Testing twelve moments of three boson modes

The a are boson annihilation operators. Does any state have these means?
  (a) ⟨a₁a₂³⟩ = 0.2, ⟨a₁†a₁⟩ = 0.36, ⟨a₂†a₁⟩ = 0.16, ⟨a₂†a₂⟩ = 0, ⟨a₁²a₂²⟩ = −0.2, ⟨a₁a₂²a₃⟩ = −0.2, ⟨a₁²a₂a₃⟩ = −0.1, ⟨a₂†²a₂²⟩ = 0, ⟨a₂†²a₁a₂⟩ = 0.6, ⟨a₁†a₂†a₁a₂⟩ = 0.04, ⟨a₁†a₃†a₁a₂⟩ = 0.02, ⟨a₁†a₃†a₁a₃⟩ = 0.36
  (b) ⟨a₁a₂³⟩ = −0.1, ⟨a₁†a₁⟩ = 1.3, ⟨a₂†a₁⟩ = −0.6, ⟨a₂†a₂⟩ = 0.24, ⟨a₁²a₂²⟩ = 0, ⟨a₁a₂²a₃⟩ = −0.3, ⟨a₁²a₂a₃⟩ = −0.4, ⟨a₂†²a₂²⟩ = 0, ⟨a₂†²a₁a₂⟩ = 0.4, ⟨a₁†a₂†a₁a₂⟩ = 0.28, ⟨a₁†a₃†a₁a₂⟩ = 0.16, ⟨a₁†a₃†a₁a₃⟩ = 0.12
  (c) ⟨a₁a₂³⟩ = 0, ⟨a₁†a₁⟩ = 0.48, ⟨a₂†a₁⟩ = 0.24, ⟨a₂†a₂⟩ = 0.24, ⟨a₁²a₂²⟩ = 0, ⟨a₁a₂²a₃⟩ = 0, ⟨a₁²a₂a₃⟩ = 0, ⟨a₂†²a₂²⟩ = 0.08, ⟨a₂†²a₁a₂⟩ = 0.08, ⟨a₁†a₂†a₁a₂⟩ = 0.08, ⟨a₁†a₃†a₁a₂⟩ = 0.16, ⟨a₁†a₃†a₁a₃⟩ = 0.32
  (d) ⟨a₁a₂³⟩ = 0.1, ⟨a₁†a₁⟩ = 0.06, ⟨a₂†a₁⟩ = 0.22, ⟨a₂†a₂⟩ = 0.86, ⟨a₁²a₂²⟩ = −0.2, ⟨a₁a₂²a₃⟩ = 0.4, ⟨a₁²a₂a₃⟩ = −0.4, ⟨a₂†²a₂²⟩ = 0.52, ⟨a₂†²a₁a₂⟩ = 0.02, ⟨a₁†a₂†a₁a₂⟩ = 0.22, ⟨a₁†a₃†a₁a₂⟩ = 0.04, ⟨a₁†a₃†a₁a₃⟩ = 0.08

(a) For A = x₁·a₁†a₂† + x₂·a₁a₂ + x₃·a₁a₃ + x₄·a₂†² with real x, every state has ⟨A†A⟩ = xᵀMx ≥ 0. Here Mᵢⱼ is the real part of ⟨Oᵢ†Oⱼ⟩, for the operators O in A. The given means are real, so the adjoint of each operator has the same mean:
  M₁₁ = 1 + ⟨a₁†a₁⟩ + ⟨a₂†a₂⟩ + ⟨a₁†a₂†a₁a₂⟩; M₁₂ = ⟨a₁²a₂²⟩; M₁₃ = ⟨a₁²a₂a₃⟩; M₁₄ = 2⟨a₂†a₁⟩ + ⟨a₂†²a₁a₂⟩
  M₂₂ = ⟨a₁†a₂†a₁a₂⟩; M₂₃ = ⟨a₁†a₃†a₁a₂⟩; M₂₄ = ⟨a₁a₂³⟩
  M₃₃ = ⟨a₁†a₃†a₁a₃⟩; M₃₄ = ⟨a₁a₂²a₃⟩
  M₄₄ = 2 + 4⟨a₂†a₂⟩ + ⟨a₂†²a₂²⟩
With the given numbers, M = [[1.4, −0.2, −0.1, 0.92], [−0.2, 0.04, 0.02, 0.2], [−0.1, 0.02, 0.36, −0.2], [0.92, 0.2, −0.2, 2]]. No principal 2 × 2 minor is negative. Completing squares,
  50xᵀMx = (1/2)(−10x₁ + 2x₂ + x₃ + 10x₄)² + (4/5)(5x₁ + 24x₄)² + (5/14)(7x₃ − 6x₄)² − (14828/35)x₄².

The squared forms are independent, so a negative coefficient makes xᵀMx negative for some x, and no state has these means. For example, A = 3a₁a₂ + a₁†a₂† − a₂†² demands 3 − 4⟨a₂†a₁⟩ + ⟨a₁†a₁⟩ + 5⟨a₂†a₂⟩ − 6⟨a₁a₂³⟩ − 2⟨a₂†²a₁a₂⟩ + 6⟨a₁²a₂²⟩ + 10⟨a₁†a₂†a₁a₂⟩ + ⟨a₂†²a₂²⟩ ≥ 0, but 3 − 4·0.16 + 0.36 − 6·0.2 − 2·0.6 + 6·(−0.2) + 10·0.04 = −0.48.

(b) With the given numbers, M = [[2.82, 0, −0.4, −0.8], [0, 0.28, 0.16, −0.1], [−0.4, 0.16, 0.12, −0.3], [−0.8, −0.1, −0.3, 2.96]]. Completing squares,
  50xᵀMx = (1/14)(14x₂ + 8x₃ − 5x₄)² + (5/14)(−28x₁ + 2x₃ − 17x₄)² + (1/43)(−210x₁ + 43x₄)² − (50077/43)x₁².

No state has these means: A = −2a₁a₂ + 4a₁a₃ + a₁†a₂† + a₂†² demands 3 + 4⟨a₂†a₁⟩ + ⟨a₁†a₁⟩ + 5⟨a₂†a₂⟩ + 8⟨a₁a₂²a₃⟩ − 4⟨a₁a₂³⟩ + 2⟨a₂†²a₁a₂⟩ + 8⟨a₁²a₂a₃⟩ − 4⟨a₁²a₂²⟩ − 16⟨a₁†a₃†a₁a₂⟩ + 5⟨a₁†a₂†a₁a₂⟩ + 16⟨a₁†a₃†a₁a₃⟩ + ⟨a₂†²a₂²⟩ ≥ 0, but 3 + 4·(−0.6) + 1.3 + 5·0.24 + 8·(−0.3) − 4·(−0.1) + 2·0.4 + 8·(−0.4) − 16·0.16 + 5·0.28 + 16·0.12 = −0.54.

(c) With the given numbers, M = [[1.8, 0, 0, 0.56], [0, 0.08, 0.16, 0], [0, 0.16, 0.32, 0], [0.56, 0, 0, 3.04]]. Completing squares,
  25xᵀMx = 2(x₂ + 2x₃)² + (1/19)(7x₁ + 38x₄)² + (806/19)x₁².

No square has a negative coefficient, which proves nothing by itself. But the means are those of (1 + 2a₁† + a₃† + 2a₁†a₂† + 4a₁†a₃† + 2a₂†a₃† + a₂†² + 3a₃†²)|0⟩, of squared norm 50.

(d) With the given numbers, M = [[2.14, −0.2, −0.4, 0.46], [−0.2, 0.22, 0.04, 0.1], [−0.4, 0.04, 0.08, 0.4], [0.46, 0.1, 0.4, 5.96]]. Completing squares,
  50xᵀMx = (−10x₁ + x₂ + 2x₃ + 10x₄)² + (5/2)(2x₂ − x₄)² + (1/7)(7x₁ + 123x₄)² − (27521/14)x₄².

No state has these means: A = 7a₁a₃ + a₁†a₂† − a₂†² demands 3 − 4⟨a₂†a₁⟩ + ⟨a₁†a₁⟩ + 5⟨a₂†a₂⟩ − 14⟨a₁a₂²a₃⟩ − 2⟨a₂†²a₁a₂⟩ + 14⟨a₁²a₂a₃⟩ + ⟨a₁†a₂†a₁a₂⟩ + 49⟨a₁†a₃†a₁a₃⟩ + ⟨a₂†²a₂²⟩ ≥ 0, but 3 − 4·0.22 + 0.06 + 5·0.86 − 14·0.4 − 2·0.02 + 14·(−0.4) + 0.22 + 49·0.08 + 0.52 = −0.1.